A quantum dot of 23 unit cubes in four layers

Layer 1:
· · · · ·
· · · · ·
· A · · ·
· · · · ·

Layer 2:
· B · · ·
· C D · ·
· E F G ·
H I · · ·

Layer 3:
· J · · ·
· K L · ·
· M N O P
· Q R S ·

Layer 4:
· · · · ·
· T · · ·
· U · V ·
· W · · ·

Layers are stacked along z, with x to the right and y up the page. Bound the lowest eigenvalue λ of the continuum −∇² in the union of A to W, with ψ = 0 on its surface. Where is the coarse lower bound's slack?

Bounds are rounded outwards (lower ones down, upper ones up). Gaps come from the printed bounds.

Enlarging the dot lowers λ, so the enclosing 5×4×4 box gives λ ≥ π²(1/25 + 1/16 + 1/16) ≥ 1.628. The ball of the same volume 23, with a radius just under 1.7642, lies lower too (Faber–Krahn), so λ ≥ π²/1.7642² ≥ 3.171. Along a wall-to-wall chord of length ℓ, the kinetic energy is at least π²/ℓ² per unit probability. Summed over the axis-parallel chords through a point, 1/ℓ² is 1/16 + 1/16 + 1/16 = 3/16 in M; 1/16 + 1/16 + 1/9 = 17/72 in E; 1/16 + 1/9 + 1/9 = 41/144 in Q; 1/16 + 1/9 + 1/4 = 61/144 in C, I, K, N and O; 1/9 + 1/4 + 1/4 = 11/18 in F and L; 1/4 + 1/4 + 1/4 = 3/4 in D; and no less in A, B, G, H, J, P, R, S, T, U, V and W. So λ ≥ 3π²/16 ≥ 1.850.

A plane section, which costs at least its own lowest level (certified separately), can replace two of the chords. Each cube then pays for its section and for the chord normal to it.

normal | sections and their lower bounds | a cheapest cube | λ ≥
x | ABCEIJKMQTUW 1.86; DFLNR 4.69; GOSV 8.10; H, P 19.73 | M: 1.86 + π²/16 | 2.47
y | AEFGMNOPUV 3.22; CDKLT 4.69; HIQRSW 7.62; BJ 12.33 | E: 3.22 + π²/16 | 3.83
z | JKLMNOPQRS 2.66; BCDEFGHI 4.28; TUW 10.96; A, V 19.73 | M: 2.66 + π²/16 | 3.27

The inscribed 2×2×2 box CDEFKLMN gives λ ≤ 3π²/4 ≤ 7.403. A better trial state mixes the normalized ground states of four boxes, each extended by zero: u₁ on CDEFKLMN (2×2×2, level 7.403), u₂ on CEIKMQTUW (1×3×3, level 12.07), u₃ on EFGMNO (3×1×2, level 13.44) and u₄ on MNOQRS (3×2×1, level 13.44). Where they overlap, (∫uᵢuⱼ, ∫∇uᵢ·∇uⱼ) is (0.394, 1.84) for u₁u₂; (0.486, 2.94) for u₁u₃; (0.154, 0.170) for u₁u₄; (0.207, 0.684) for u₂u₃ and u₂u₄; (0.360, 2.18) for u₃u₄. These are rounded to the safe side, and ψ = 10u₁ + 2u₂ + u₃ + 2u₄ has ∫ψ² ≥ 144.564 and ∫|∇ψ|² ≤ 1011.908, so λ ≤ 7.000.

Hersch's method gives each shared face its own number p, and adds p∫ψ² over that face to the energy on one side and −p∫ψ² on the other, which changes nothing in total. Each cube then separates into intervals with these Robin coefficients at their ends (∞ at walls), and λ is at least the lowest cube's level. The table gives each interval's two coefficients and its ground state, with rounded constants and coordinates measured within the cube, and adds up the exact levels, each rounded down.

cube | x ends: ground state | y | z | level ≥
A | (∞, ∞): sin(πx) | (∞, ∞): sin(πy) | (∞, −3.7): sinh(3.70z) | 9.86 + 9.86 − 13.66 = 6.06
B | (∞, ∞): sin(πx) | (−2.5, ∞): sinh(2.46(1−y)) | (∞, −0.3): sin(1.35z) | 9.86 − 6.08 + 1.82 = 5.60
C | (∞, 0.1): sin(1.63x) | (−0.3, 2.5): sin(0.903(1−y) + 0.35) | (∞, −0.1): sin(1.50z) | 2.66 + 0.81 + 2.26 = 5.73
D | (−0.1, ∞): sin(1.50(1−x)) | (−0.6, ∞): sin(1.05(1−y)) | (∞, −0.1): sin(1.50z) | 2.26 + 1.10 + 2.26 = 5.62
E | (∞, 0.3): sin(1.74x) | (1.6, 0.3): cos(1.18y − 0.93) | (3.7, −0.2): sin(1.10z + 0.29) | 3.03 + 1.39 + 1.21 = 5.63
F | (−0.3, 2.2): sin(0.862(1−x) + 0.37) | (∞, 0.6): sin(1.88y) | (∞, −0.5): sin(1.17z) | 0.74 + 3.53 + 1.35 = 5.62
G | (−2.2, ∞): sinh(2.14(1−x)) | (∞, ∞): sin(πy) | (∞, −0.8): sin(0.759z) | −4.58 + 9.86 + 0.57 = 5.85
H | (∞, −3.7): sinh(3.70x) | (∞, ∞): sin(πy) | (∞, ∞): sin(πz) | −13.66 + 9.86 + 9.86 = 6.06
I | (3.7, ∞): sin(2.54(1−x)) | (∞, −1.6): sinh(1.43y) | (∞, −0.5): sin(1.17z) | 6.45 − 2.04 + 1.35 = 5.76
J | (∞, ∞): sin(πx) | (−2.7, ∞): sinh(2.67(1−y)) | (0.3, ∞): sin(1.74(1−z)) | 9.86 − 7.16 + 3.03 = 5.73
K | (∞, 0.4): sin(1.79x) | (−0.2, 2.7): sin(1.02(1−y) + 0.36) | (0.1, 2.5): sin(1.20(1−z) + 0.45) | 3.20 + 1.03 + 1.45 = 5.68
L | (−0.4, ∞): sin(1.26(1−x)) | (−0.5, ∞): sin(1.17(1−y)) | (0.1, ∞): sin(1.63(1−z)) | 1.59 + 1.35 + 2.66 = 5.60
M | (∞, 0.3): sin(1.74x) | (1.1, 0.2): cos(1.02y − 0.82) | (0.2, 2.3): sin(1.24(1−z) + 0.49) | 3.03 + 1.03 + 1.53 = 5.59
N | (−0.3, 1.6): sin(0.752(1−x) + 0.44) | (1.8, 0.5): cos(1.31y − 0.94) | (0.5, ∞): sin(1.84(1−z)) | 0.56 + 1.71 + 3.37 = 5.64
O | (−1.6, 3.7): sinh(1.54(1−x) + 0.44) | (2.3, ∞): sin(2.35(1−y)) | (0.8, 3.7): sin(1.62(1−z) + 0.41) | −2.38 + 5.50 + 2.61 = 5.73
P | (−3.7, ∞): sinh(3.70(1−x)) | (∞, ∞): sin(πy) | (∞, ∞): sin(πz) | −13.66 + 9.86 + 9.86 = 6.06
Q | (∞, 1): sin(2.03x) | (∞, −1.1): sinh(0.553y) | (0.5, 2.1): sin(1.35(1−z) + 0.57) | 4.11 − 0.31 + 1.82 = 5.62
R | (−1, 0.6): cosh(1.07(1−x) + 0.64) | (∞, −1.8): sinh(1.68y) | (∞, ∞): sin(πz) | −1.15 − 2.82 + 9.86 = 5.89
S | (−0.6, ∞): sin(1.05(1−x)) | (∞, −2.3): sinh(2.25y) | (∞, ∞): sin(πz) | 1.10 − 5.06 + 9.86 = 5.90
T | (∞, ∞): sin(πx) | (−0.2, ∞): sin(1.43(1−y)) | (−2.5, ∞): sinh(2.46(1−z)) | 9.86 + 2.05 − 6.08 = 5.83
U | (∞, ∞): sin(πx) | (0.9, 0.2): cos(0.959y − 0.75) | (−2.3, ∞): sinh(2.25(1−z)) | 9.86 + 0.91 − 5.06 = 5.71
V | (∞, ∞): sin(πx) | (∞, ∞): sin(πy) | (−3.7, ∞): sinh(3.70(1−z)) | 9.86 + 9.86 − 13.66 = 6.06
W | (∞, ∞): sin(πx) | (∞, −0.9): sin(0.542y) | (−2.1, ∞): sinh(2.03(1−z)) | 9.86 + 0.29 − 4.12 = 6.03

Hence λ ≥ 5.59, set by M, which beats the planes' 3.83. Subdividing tightens this. Each row below uses the optimal p on its grid for the lower bound, and Rayleigh–Ritz with piecewise triquadratic functions for the upper one. Graded parts grow as 1:3:5 from both ends.

parts per side | numbers p | functions | lower | upper | gap/upper | time
1 | 34 | 71 | 5.66 | 6.38 | 11% | 10 ms
2 equal | 412 | 967 | 5.85 | 6.25 | 6.4% | 60 ms
4 equal | 3856 | 9647 | 6.02 | 6.21 | 3.1% | 0.9 s
4 graded | 3856 | 9647 | 6.07 | 6.20 | 2.1% | 1.0 s
6 graded | 13644 | 34871 | 6.124 | 6.190 | 1.1% | 10 s

With undivided cubes, the best p makes all 23 levels equal, and their Lagrange multipliers act as probabilities. On the best trial state the 23 inequalities have a total slack of 6.190 − 5.66 ≈ 0.53. The shares, uncertified, are:

cube | multiplier | trial probability | slack
M | 15.9% | 17.3% | 14.3%
N | 17.2% | 15.8% | 20.3%
E | 11.4% | 12.1% | 16.2%
K | 10.7% | 11.7% | 11.5%
F | 11.6% | 11.1% | 8.6%
C | 7.4% | 8.9% | 4.6%
L | 7.7% | 8.7% | 2.9%
D | 7.1% | 7.6% | 2.0%
Q | 2.8% | 2.0% | 4.4%
R | 1.7% | 1.0% | 2.1%
O | 1.6% | 0.8% | 3.1%
I | 1.3% | 0.7% | 4.4%
U | 1.0% | 0.7% | 1.4%
G | 0.6% | 0.4% | 0.7%
T | 0.5% | 0.4% | 0.9%
J | 0.4% | 0.3% | 0.7%
B | 0.3% | 0.2% | 0.5%
A | 0.2% | 0.1% | 0.7%
the other five together | 0.6% | 0.2% | 0.7%